Delsarte–Yudin bounds for 38 particles on the sphere S² with the Yukawa repulsion exp(−4r)/r

N = 38 classical particles lie on the unit sphere in ℝ³, and r is the chord between two. The energy E sums exp(−4r)/r over all 703 pairs, and E₀ is its minimum.

Bounds are rounded outwards (lower ones down, upper ones up). Gaps come from the printed bounds, and shares of the gap are rounded so that they add up.

Write exp(−4r)/r as f(t), with t = x·y = 1 − r²/2. The zonal polynomials of S² are P₁ = t, P₂ = (3t² − 1)/2, P₃ = (5t³ − 3t)/2, P₄ = (35t⁴ − 30t² + 3)/8, P₅ = (63t⁵ − 70t³ + 15t)/8, P₆ = (231t⁶ − 315t⁴ + 105t² − 5)/16, … By the addition theorem, each structure factor S_k = 1 + (1/19) Σ_pairs P_k(t) is a sum of squares. For h = Σ c_k P_k,
E = 722 c₀ − 19 h(1) + Σ_pairs (f − h) + 19 Σ_(k≥1) c_k S_k,
so E₀ ≥ 722 c₀ − 19 h(1) if h ≤ f and c₁, c₂, … ≥ 0.

Where should h touch f? The uniform moments are ⟨t^j⟩ = 0, 1/3, 0, 1/5, 0, 1/7, 0, 1/9, 0, … If S₁ to S_m vanished, a particle's 37 partners would have Σ t^j = 38⟨t^j⟩ − 1 = −1, 35/3, −1, 33/5, −1, 31/7, −1, 29/9, −1, … up to j = m. Rule m, the Gauss or Radau quadrature for these sums, puts w partners at each root t of a polynomial. As f's derivatives are nonnegative, its Hermite interpolant there is an h ≤ f. Each has c_k ≥ 0, and proves E₀ ≥ 19 Σ w f. The last column is the rule's own 1 + Σ w P_(m+1)(t), which no real configuration can make negative. The table skips some m, and its entries are calculated from the unrounded t and w.
m | polynomial | t (w) | f(t) | lower bound | S_(m+1)
1 | 37t + 1 | −1/37 (37) | 0.002259 | 1.5 | −17
2 | (t + 1)(27t − 8) | −1 (9.23), 8/27 (27.77) | 0.0001677, 0.007327 | 3.8 | −19
3 | 51t² + 3t − 16 | −0.590 (18.42), 0.531 (18.58) | 0.0004473, 0.02150 | 7.7 | −13
4 | (t + 1)(40t² − 13t − 8) | −1 (4.08), −0.313 (18.84), 0.638 (14.08) | 0.0001677, 0.0009438, 0.03916 | 10.82 | −13
5 | 145t³ + 15t² − 81t − 3 | −0.783 (10.16), −0.037 (16.29), 0.717 (10.55) | 0.0002776, 0.002188, 0.06533 | 13.82 | −9.5
7 | 385t⁴ + 70t³ − 300t² − 30t + 27 | −0.869 (6.25), −0.375 (11.76), 0.273 (11.9), 0.789 (7.09) | 0.0002267, 0.0007937, 0.006671, 0.1141 | 17.08 | −6.6
8 | (t + 1)(567t⁴ − 112t³ − 378t² + 48t + 27) | −1 (1.41), −0.740 (7.89), −0.224 (11.11), 0.357 (10.32), 0.804 (6.28) | 0.0001677, 0.0003078, 0.001224, 0.009468, 0.1306 | 17.746 | −5.2
9 | 819t⁵ + 315t⁴ − 770t³ − 210t² + 135t + 15 | −0.917 (3.98), −0.590 (8.14), −0.101 (9.98), 0.412 (9.07), 0.812 (5.83) | 0.0002026, 0.0004477, 0.001780, 0.01203, 0.1404 | 18.046 | −1.5
10 | (t + 1)(462t⁵ + 105t⁴ − 420t³ − 70t² + 70t + 5) | −1 (0.7), −0.861 (4.49), −0.533 (7.81), −0.069 (9.48), 0.422 (8.76), 0.813 (5.76) | 0.0001677, 0.0002307, 0.0005187, 0.001974, 0.01262, 0.1419 | 18.085 | 5.2
At m = 11, 231t⁶ + 693t⁵ − 630t³ − 105t² + 105t + 10 has a root outside (−1, 1). Rule 10 has S₁₂ = 8.5, S₁₃ = −4.8, S₁₄ = −0.27, S₁₅ = 0.49, S₁₆ = 0.28.

For an explicit h of degree 5, round the nodes to −0.8, −0.8, 0, 0, 0.7, 0.7 (doubled where h is tangent). Calculated unrounded and shown to 5 decimals, f's divided differences are
order 0: 0.00027, 0.00027, 0.00247, 0.00247, 0.05825, 0.05825
order 1: 0.00064, 0.00275, 0.00822, 0.07969, 0.3979
order 2: 0.00265, 0.00683, 0.10209, 0.45459
order 3: 0.00523, 0.06351, 0.50356
order 4: 0.03885, 0.29337
order 5: 0.16968
h = 0.00027 + 0.00064(t + 0.8) + 0.00265(t + 0.8)² + 0.00523(t + 0.8)²t + 0.03885(t + 0.8)²t² + 0.16968(t + 0.8)²t²(t − 0.7)
= 0.00247 + 0.00822t − 0.04013t² − 0.01405t³ + 0.19156t⁴ + 0.16968t⁵
= 0.02741 + 0.07251 P₁ + 0.08271 P₂ + 0.06979 P₃ + 0.04379 P₄ + 0.02155 P₅.
Here f − h = (t + 0.8)²t²(t − 0.7)² f⁽⁶⁾(ξ)/720 ≥ 0, h(1) = 0.318 and E₀ ≥ 13.7.

Rule 10 violates S₁₃ ≥ 0. Linear programs go further, with h ≤ f proved in interval arithmetic.
degree | k > 10 held at S_k ≈ 0 | nearest shells t (w) with w ≥ 0.01, uncertified | lower bound | next S_k ≤ −0.002 (k ≤ 30) | seconds
13 | 13 | −0.057 (9.16), 0.424 (8.68), 0.813 (5.75) | 18.090 | S₁₄ = −5.0 | 0.08
14 | 13, 14 | −0.017 (7.56), 0.429 (8.48), 0.814 (5.72) | 18.098 | S₁₅ = −4.5 | 0.1
15 | 13, 14, 15 | 0.131 (3.45), 0.44 (7.87), 0.814 (5.69) | 18.110 | S₁₆ = −2.6 | 0.1
16 | 13, 14, 15, 16 | 0.23 (3.2), 0.452 (7.03), 0.815 (5.66) | 18.117 | S₁₇ = −2.8 | 0.09
30 | 13, 14, 15, 16, 17, 19, 24, 26, 27, 28 | 0.344 (5.03), 0.49 (4.28), 0.815 (5.61) | 18.132 | – | 0.1

The best of 1000 numerical descents has, numerically, the point group D6d, 4 kinds of site (12 + 12 + 12 + 2) and the Delaunay coordinations 5 (×12), 6 (×26), with t from −1 to 0.836. Its verified energy gives 18.132 ≤ E₀ ≤ 18.301. Relative to the upper bound, the gap is 92% at degree 1, 79% at 2, 58% at 3, 41% at 4, 24% at 5, 6.7% at 7, 3.0% at 8, 1.4% at 9, 1.2% at 10, 1.2% at 13, 1.1% at 14, 1.0% at 15, 1.0% at 16 and 0.92% at 30.

Of the remaining gap of 0.169, Σ (f − h) supplies 54.7% (all shares are uncertified, and from unrounded values). Here the trial's pairs are assigned to the relaxed optimum's nearest shell in t, for the first 7 of 11:
r | partners, relaxed | partners, trial | share of gap
0.608 | 5.61 | 5.68 | 40.2%
1.010 | 4.28 | 4.42 | 4.9%
1.145 | 5.03 | 4.11 | under 0.1%
1.244 | 0.18 | 1.26 | 0.1%
1.451 | 6.52 | 5.68 | 0.3%
1.562 | 2.38 | 3.16 | under 0.1%
1.613 | 1.69 | 0.63 | under 0.1%
The S_k supply 45.3%, with 10.9% from those that the next table leaves out. Forbidding P_k at degree 30 adds the last column to the relative gap. A 0 means zero within the solvers' tolerance.
k | c_k | relaxed S_k | trial S_k | share of gap | loss
1 | 0.119 | 0 | 0 | 0% | 98%
2 | 0.151 | 0 | 0.00071 | 1.2% | 86%
7 | 0.0345 | 0 | 0.029 | 11.3% | 11%
8 | 0.0153 | 0 | 7.0×10⁻⁶ | under 0.1% | 4.9%
9 | 0.00559 | 0 | 0.20 | 12.5% | 1.7%
10 | 0 | 0.12 | 0.74 | 0% | 0
11 | 0 | 7.2 | 5.9 | 0% | 0
12 | 0 | 2.4 | 2.2 | 0% | 0
13 | 0.00171 | 0 | 0.0058 | 0.1% | 0.15%
14 | 0.00149 | 0 | 0.55 | 9.3% | 0.14%

No slack term can exceed the gap, so a ground state has every r ≥ 0.37 (by interval bounds on the last f − h; the trial's least is 0.573) and S₁ ≤ 0.169/(19c₁) ≤ 0.075, or |Σx| ≤ 1.7.